Order of two Bloch levels at X in a tetragonal lattice with space group P4̄c2

A particle in the infinite continuum has H = −∇² + V, with

V = 0.4 C₁ − 0.8 C₂ + 0.2 C₃
C₁ = cos x + cos y
C₂ = sin x sin y sin z
C₃ = cos x sin 2z − cos y sin 2z

The coordinates are the phases bᵢ·r of the cell's reciprocal basis, so ∇² = ∂x² + ∂y² + 1.5∂z², with energies in units of ħ²b₁²/2m. Reciprocal vectors G = (h, j, l) have integer entries, and |G|² = h² + j² + 1.5l².

At Bloch vector k = (1/2, 0, 0), sector A is even under (x, y, z) → (−x, y, z + π) and (x, −y, z + π). Sector B is even under (x, −y, z + π), and odd under (−x, y, z + π). Bound their lowest levels, E_A and E_B, and Δ = E_B − E_A.

Bounds are rounded outwards (lower ones down, upper ones up). Percentages and bounds on Δ come from the printed numbers.

Term by term V ≥ −(0.4×2 + 0.8×1 + 0.2×2) = −2, and subdividing the cell proves V ≥ v = −1.01.

Sector A has symmetrized waves of kinetic energy 0.25, 1.25, 2.25, …, of which 14 are needed.

function | kinetic energy t | mean square
f₁ = cos(x/2) | 0.25 | 1/2
f₂ = cos(x/2) cos y | 1.25 | 1/4
f₃ = cos(3x/2) | 2.25 | 1/2
f₄ = sin(x/2) sin y sin z | 2.75 | 1/8
f₅ = cos(3x/2) cos y | 3.25 | 1/4
f₆ = cos(x/2) cos 2y | 4.25 | 1/4
f₇ = sin(3x/2) sin y sin z | 4.75 | 1/8
f₈ = sin(x/2) sin 2y sin z | 5.75 | 1/8
f₉ = cos(x/2) sin 2z | 6.25 | 1/4
f₁₀ = cos(x/2) cos y sin 2z | 7.25 | 1/8
f₁₁ = sin(3x/2) sin 2y sin z | 7.75 | 1/8
f₁₂ = cos(3x/2) sin 2z | 8.25 | 1/4
f₁₃ = cos(3x/2) cos y sin 2z | 9.25 | 1/8
f₁₄ = cos(x/2) cos 2y sin 2z | 10.25 | 1/8

C₁f₁ = (1/2) f₁ + f₂ + (1/2) f₃
C₂f₁ = (1/2) f₄ + (1/2) f₇
C₃f₁ = (1/2) f₉ − f₁₀ + (1/2) f₁₂
Vf₁ = 0.2 f₁ + 0.4 f₂ + 0.2 f₃ − 0.4 f₄ − 0.4 f₇ + 0.1 f₉ − 0.2 f₁₀ + 0.1 f₁₂
C₁f₂ = (1/2) f₁ + (1/2) f₂ + (1/2) f₅ + (1/2) f₆
C₂f₂ = (1/4) f₈ + (1/4) f₁₁
C₃f₂ = −(1/2) f₉ + (1/2) f₁₀ + (1/2) f₁₃ − (1/2) f₁₄
Vf₂ = 0.2 f₁ + 0.2 f₂ + 0.2 f₅ + 0.2 f₆ − 0.2 f₈ − 0.1 f₉ + 0.1 f₁₀ − 0.2 f₁₁ + 0.1 f₁₃ − 0.1 f₁₄

So f₁ has energy θ = 0.25 + 0.2 = 0.45, and squared couplings (after normalization) w₂ = 0.4²/2 = 0.08, w₃ = 0.2² = 0.04, w₄ = 0.4²/4 = 0.04, w₇ = 0.4²/4 = 0.04, w₉ = 0.1²/2 = 0.005, w₁₀ = 0.2²/4 = 0.01 and w₁₂ = 0.1²/2 = 0.005. Orthogonal to f₁ and f₂, H ≥ t + v ≥ 2.25 − 1.01 = 1.24. So E = 0.291 is a lower bound if the Schur complement of H − E on f₁ and f₂ is nonnegative. Each other function lowers that by at most the product of its couplings over t + v − E, which leaves 1/2 × [[a, b], [b, c]], with
a = 0.159 − 0.04/0.949 − 0.04/1.449 − 0.04/3.449 − 0.005/4.949 − 0.01/5.949 − 0.005/6.949 ≥ 0.0742
c = 0.5795 − 0.02/1.949 − 0.02/2.949 − 0.01/4.449 − 0.005/4.949 − 0.0025/5.949 − 0.01/6.449 − 0.0025/7.949 − 0.0025/8.949 ≥ 0.5566
|b| = |0.2 + 0.005/4.949 + 0.005/5.949| ≤ 0.2019
As a > 0 and ac ≥ b², E_A ≥ 0.291. From above, f₁ + u f₂ has energy (0.45 + 0.4 u + 0.725 u²)/(1 + 0.5 u²), and u = −0.37 gives E_A ≤ 0.376.

Sector B starts at t = 0.25, 1.25, 2.25, …, of which 14 are needed.

function | t | mean square
g₁ = sin(x/2) | 0.25 | 1/2
g₂ = sin(x/2) cos y | 1.25 | 1/4
g₃ = sin(3x/2) | 2.25 | 1/2
g₄ = cos(x/2) sin y sin z | 2.75 | 1/8
g₅ = sin(3x/2) cos y | 3.25 | 1/4
g₆ = sin(x/2) cos 2y | 4.25 | 1/4
g₇ = cos(3x/2) sin y sin z | 4.75 | 1/8
g₈ = cos(x/2) sin 2y sin z | 5.75 | 1/8
g₉ = sin(x/2) sin 2z | 6.25 | 1/4
g₁₀ = sin(x/2) cos y sin 2z | 7.25 | 1/8
g₁₁ = cos(3x/2) sin 2y sin z | 7.75 | 1/8
g₁₂ = sin(3x/2) sin 2z | 8.25 | 1/4
g₁₃ = sin(3x/2) cos y sin 2z | 9.25 | 1/8
g₁₄ = sin(x/2) cos 2y sin 2z | 10.25 | 1/8

C₁g₁ = −(1/2) g₁ + g₂ + (1/2) g₃
C₂g₁ = (1/2) g₄ − (1/2) g₇
C₃g₁ = −(1/2) g₉ − g₁₀ + (1/2) g₁₂
Vg₁ = −0.2 g₁ + 0.4 g₂ + 0.2 g₃ − 0.4 g₄ + 0.4 g₇ − 0.1 g₉ − 0.2 g₁₀ + 0.1 g₁₂
C₁g₂ = (1/2) g₁ − (1/2) g₂ + (1/2) g₅ + (1/2) g₆
C₂g₂ = (1/4) g₈ − (1/4) g₁₁
C₃g₂ = −(1/2) g₉ − (1/2) g₁₀ + (1/2) g₁₃ − (1/2) g₁₄
Vg₂ = 0.2 g₁ − 0.2 g₂ + 0.2 g₅ + 0.2 g₆ − 0.2 g₈ − 0.1 g₉ − 0.1 g₁₀ + 0.2 g₁₁ + 0.1 g₁₃ − 0.1 g₁₄

Here θ = 0.25 − 0.2 = 0.05, and w₂ = 0.4²/2 = 0.08, w₃ = 0.2² = 0.04, w₄ = 0.4²/4 = 0.04, w₇ = 0.4²/4 = 0.04, w₉ = 0.1²/2 = 0.005, w₁₀ = 0.2²/4 = 0.01 and w₁₂ = 0.1²/2 = 0.005. Keeping g₁ and g₂, with E = −0.088 below 2.25 − 1.01:
a = 0.138 − 0.04/1.328 − 0.04/1.828 − 0.04/3.828 − 0.005/5.328 − 0.01/6.328 − 0.005/7.328 ≥ 0.0723
c = 0.569 − 0.02/2.328 − 0.02/3.328 − 0.01/4.828 − 0.005/5.328 − 0.0025/6.328 − 0.01/6.828 − 0.0025/8.328 − 0.0025/9.328 ≥ 0.5489
|b| = |0.2 − 0.005/5.328 − 0.005/6.328| ≤ 0.1983
As a > 0 and ac ≥ b², E_B ≥ −0.088. From above, g₁ + u g₂ has energy (0.05 + 0.4 u + 0.525 u²)/(1 + 0.5 u²), and u = −0.37 gives E_B ≤ −0.024.

So far −0.464 ≤ Δ ≤ −0.315, which already puts B lower. Now let P project on a sector's n functions of least kinetic energy, listed above or not. Ritz's upper bound ignores the rest. Schur's lower bound keeps the couplings to them, but lowers V to −1.01 among them. Aronszajn's lowers W = V + 1.01 ≥ 0 to WP(PWP)⁻¹PW, and also bounds the second level, which Temple's inequality needs.

sector | n | Ritz (upper) | Schur | Aronszajn | Temple | (upper − best lower)/splitting | time
A | 1 | 0.45 | 0.01 | 0.07 | −1.20 | 99% | 4 ms
A | 3 | 0.356 | 0.303 | 0.308 | 0.245 | 12% | 5 ms
A | 7 | 0.333 | 0.318 | 0.318 | 0.279 | 3.9% | 5 ms
A | 18 | 0.3222 | 0.3210 | 0.3210 | 0.3154 | 0.31% | 6 ms
A | 40 | 0.3211757 | 0.3211660 | 0.3211660 | 0.3210399 | 0.0025% | 10 ms
A | 89 | 0.32116713 | 0.32116655 | 0.32116655 | 0.32115515 | 0.00015% | 25 ms
B | 1 | 0.05 | −0.20 | −0.16 | −0.50 | 54% | 4 ms
B | 3 | −0.040 | −0.074 | −0.072 | −0.125 | 8.3% | 4 ms
B | 7 | −0.053 | −0.067 | −0.067 | −0.105 | 3.6% | 5 ms
B | 18 | −0.0634 | −0.0645 | −0.0645 | −0.0705 | 0.29% | 6 ms
B | 40 | −0.0643615 | −0.0643676 | −0.0643675 | −0.0644465 | 0.0016% | 10 ms

Hence −0.38553463 ≤ Δ ≤ −0.38552805, and B is lower. Among all the levels at this k (uncertified), E_A is band 2 and E_B is band 1.

First-order perturbation theory gives Δ = −0.4. Second order gives 0.45 − 0.08/1 − 0.04/2 − 0.04/2.5 − 0.04/4.5 − 0.005/6 − 0.01/7 − 0.005/8 ≈ 0.3222 for A, which is provably too high, by about 0.27% of |Δ|. For B it gives 0.05 − 0.08/1 − 0.04/2 − 0.04/2.5 − 0.04/4.5 − 0.005/6 − 0.01/7 − 0.005/8 ≈ −0.0778, which is provably too low, by about 3.5% of |Δ|.

Against E_A ≈ 0.32117, at n = 7 the Ritz value, 0.33256, is 0.01139 too high and the Schur bound, 0.31851, is 0.00266 too low. The omitted part of the state has mean kinetic energy 5.4 and mean potential −0.1 (uncertified), where the bound assumes −1.01. Giving every omitted function the least of their kinetic energies, 4.75, makes the Schur bound 0.31502, which multiplies its error by 2.3. Using the floor −2 instead makes the Schur bound 0.31381, which multiplies its error by 2.8.